Free energy of the Blume–Capel model on a two-dimensional net with coordination 2, 5 and 6

The infinite net has sites A, B, C and D in each cell (x,y). The bonds are A–B, A–B(−1,0), B–C, B–C(0,−1), B–D, B–D(0,−1), C–D, C–D(−1,0), C–D(−1,−1) and their translates, where a bare letter means cell 0. Each site has a spin σ = +1, 0 or −1. The Boltzmann weight has a factor (5/3)^(σᵢσⱼ) for each bond and (1/2)^(σᵢ²) for each site. Z sums these weights on a box of N sites with free boundaries. Bound p = lim (ln Z)/N, which is −βf per site.

Bounds are rounded outwards (lower ones down, upper ones up). Gaps and percentages come from the printed numbers.

Give the states +, 0, − independent probabilities (6/13, 17/39, 4/39) on A; (38/51, 4/17, 1/51) on B; (3/4, 3/13, 1/52) on C and D. By Gibbs–Bogoliubov, p is at least any state's entropy plus its mean log weight, here 0.7124 + 1.0609 ln(5/3) + 0.7168 ln(1/2), so p ≥ 0.7574.

Order the sites by y, then x, then letter, and write the weight as a product of one factor W per site, which depends on that site and on a few earlier ones, its shield. Summing over the last site turns its W into a number R(shield), and so on backwards, so each site multiplies Z by between min R and max R. Moving a positive factor from some sites in one W to their translates in another leaves p unchanged, and can make R more even. Each site is numbered 0, and its shield 1, 2, … is the first k of its list, but always includes those before the semicolon, with which it interacts.
A: B(−1,0); D(0,−1), C(0,−1), D(−1,0), D(−1,−1), D(1,−1)
B: A, D(0,−1), C(0,−1); D(−1,0), D(−1,−1), D(1,−1)
C: B, D(−1,0), D(−1,−1); D(0,−1), D(1,−1), C(1,−1)
D: C, B; D(0,−1), D(−1,0), D(1,−1), C(1,−1)
Shield states are listed up to reversing all spins.

With nothing moved, only the sites that interact with site 0 matter.
A: W = (5/3)^(σ₀σ₁) · (1/2)^(σ₀²), so R(+) = 5/6 + 1 + 3/10 = 32/15, R(0) = 2×1/2 + 1 = 2.
B: W = (5/3)^(σ₀σ₁ + σ₀σ₂ + σ₀σ₃) · (1/2)^(σ₀²), so R(+++) = 2.315 + 1 + 0.108 = 3.423, R(++0) = R(+0+) = R(0++) = 1.389 + 1 + 0.180 = 2.569, R(+0−) = R(+−0) = R(0+−) = R(000) = 2×0.500 + 1 = 2.000, and otherwise R = 2.133.
C: W = (5/3)^(σ₀σ₁ + σ₀σ₂ + σ₀σ₃) · (1/2)^(σ₀²), so R(+++) = 2.315 + 1 + 0.108 = 3.423, R(++0) = R(+0+) = R(0++) = 1.389 + 1 + 0.180 = 2.569, R(+0−) = R(+−0) = R(0+−) = R(000) = 2×0.500 + 1 = 2.000, and otherwise R = 2.133.
D: W = (5/3)^(σ₀σ₁ + σ₀σ₂) · (1/2)^(σ₀²), so R(++) = 25/18 + 1 + 9/50 = 578/225, R(+0) = R(0+) = 5/6 + 1 + 3/10 = 32/15, R(+−) = R(00) = 2×1/2 + 1 = 2.
Hence, rounding outwards, 2 × 2.000 × 2.000 × 2 ≤ e^(4p) ≤ 32/15 × 3.423 × 3.423 × 578/225, and 0.693 ≤ p ≤ 1.041.

At k = 1, move factors from 1 of A to 0 of B; 1 of B to 0 of A; 1 of D to 0 of C; 1,2 of D to 0,1 of C and 2,3 of B to 0,1 of D.
A: W = (5/3)^(σ₀σ₁) · (1/2)^(σ₀²) · (10/11)^(−σ₀² + σ₁²), so R(+) = 5/6 + 10/11 + 3/10 = 337/165, R(0) = 2×11/20 + 1 = 21/10.
B: W = (5/3)^(σ₀σ₁ + σ₀σ₂ + σ₀σ₃) · (1/2)^(σ₀²) · (11/10)^(σ₀² − σ₁² − σ₂²σ₃²), so R(+++) = 2.1044 + 0.8264 + 0.0982 = 3.029, R(++0) = R(+0+) = R(0++) = 2.478, R(++−) = R(+−+) = R(+−−) = 0.758 + 0.826 + 0.273 = 1.857, R(+00) = 2.042, R(+0−) = R(+−0) = R(0+−) = 1.909, R(0+0) = R(00+) = 2.247, R(000) = 2.100.
C: W = (5/3)^(σ₀σ₁ + σ₀σ₂ + σ₀σ₃) · (1/2)^(σ₀²) · (8/7)^(σ₀²) · (7/6)^(σ₀σ₁), so R(+++) = 3.086 + 1 + 0.106 = 4.192, R(++0) = R(+0+) = 3.028, R(++−) = R(+00) = R(+−+) = 2.405, R(+0−) = R(+−0) = 2.156, R(+−−) = 2.216, R(0++) = 2.793, R(0+0) = R(00+) = 2.295, R(0+−) = R(000) = 2×0.5714 + 1 ≈ 2.143.
D: W = (5/3)^(σ₀σ₁ + σ₀σ₂) · (1/2)^(σ₀²) · (7/8)^(σ₁²) · (6/7)^(σ₁σ₂) · (11/10)^(σ₀²σ₁²), so R(++) = 1.1458 + 0.7500 + 0.1485 ≈ 2.044, R(+0) = 0.802 + 0.875 + 0.289 = 1.966, R(+−) = 2×0.5615 + 1.0208 ≈ 2.144, R(0+) = 0.833 + 1 + 0.300 = 2.133, R(00) = 2×0.500 + 1 = 2.000.
Hence, rounding outwards, 337/165 × 1.856 × 2.142 × 1.965 ≤ e^(4p) ≤ 21/10 × 3.030 × 4.193 × 2.144, and 0.692 ≤ p ≤ 1.012.

At k = 4, move factors from 1 of D to 0 of C; 1,2 of B to 0,2 of A; 1,3 of B to 0,3 of A; 2,3 of B to 0,1 of D; 1,2 of C to 0,4 of B; 2,3 of C to 0,3 of D and 1,2 of D to 0,1 of C.
A: W = (5/3)^(σ₀σ₁) · (1/2)^(σ₀²) · (8/7)^(σ₀σ₂ + σ₀σ₃). The 41 sums run from R(0+−+) = 2×0.500 + 1 = 2.000 to R(++++) = 1.088 + 1 + 0.230 = 2.318.
B: W = (5/3)^(σ₀σ₁ + σ₀σ₂ + σ₀σ₃) · (1/2)^(σ₀²) · (7/8)^(σ₁σ₂ + σ₁σ₃ + σ₂σ₃) · (6/5)^(σ₀σ₄). The 41 sums run from R(0000) = 2×0.500 + 1 = 2.000 to R(++++) = 1.861 + 0.670 + 0.060 = 2.591.
C: W = (5/3)^(σ₀σ₁ + σ₀σ₂ + σ₀σ₃) · (1/2)^(σ₀²) · (12/11)^(σ₀² − σ₂σ₃) · (5/6)^(−σ₀σ₁ + σ₁σ₂). The 41 sums run from R(000+) = 2×6/11 + 1 = 23/11 to R(++++) = 125/54 + 55/72 + 3/40 = 1703/540.
D: W = (5/3)^(σ₀σ₁ + σ₀σ₂) · (1/2)^(σ₀²) · (11/12)^(−σ₀σ₃ + σ₁²) · (8/7)^(σ₀σ₁) · (5/6)^(σ₁σ₂). The 41 sums run from R(+0−+) = 0.80026 + 0.91667 + 0.26250 ≈ 1.979 to R(+−++) = 0.686 + 1.100 + 0.441 = 2.227.
Hence, rounding outwards, 2.000 × 2.000 × 23/11 × 1.979 ≤ e^(4p) ≤ 2.319 × 2.592 × 1703/540 × 2.227, and 0.701 ≤ p ≤ 0.936.

Next, arbitrary moved factors are optimized for each side separately, the lower one by a local search. The upper bound is then the Markov entropy decomposition, which replaces the entropy per site by that of a site given its shield. Gaps are relative to Δ = p − 0.6365, the gain over uniformly random states, which is 0.167 at the midpoint of the best bounds.
k | shield states | p ≥ | p ≤ | gap/Δ | time
1 | 35 | 0.770 | 0.892 | 73% | 0.1 s
2 | 38 | 0.773 | 0.884 | 66% | 0.1 s
3 | 56 | 0.779 | 0.850 | 43% | 0.1 s
4 | 164 | 0.782 | 0.840 | 35% | 0.3 s
5 | 488 | 0.782 | 0.822 | 24% | 1 s
6 | 1,460 | 0.790 | 0.816 | 16% | 12 s

The Bethe approximation, 0.7869, lies 1.9% of Δ below the best lower bound. At k = 5, the upper bound is 1.041 with nothing moved, 0.915 with one-site factors, 0.827 with pairs and 0.822 with triples, as with all factors.

The local distribution that attains the k = 6 upper bound has, uncertified, ⟨σᵢσⱼ⟩ = 0.334 and ⟨σᵢ²⟩ = 0.649, against 0.472 and 0.717 in the product state. With the weight (1/2)^(σᵢ²) changed to w^(σᵢ²), the bounds on p are these.
w | product state ≥ | k = 5 ≥ | k = 5 ≤
1/5 | 0.336 | 0.3641 | 0.3701
1/3 | 0.510 | 0.566 | 0.586
2/5 | 0.607 | 0.657 | 0.685
1/2 | 0.757 | 0.782 | 0.822
3/5 | 0.893 | 0.905 | 0.946
2/3 | 0.976 | 0.987 | 1.023
4/5 | 1.125 | 1.134 | 1.163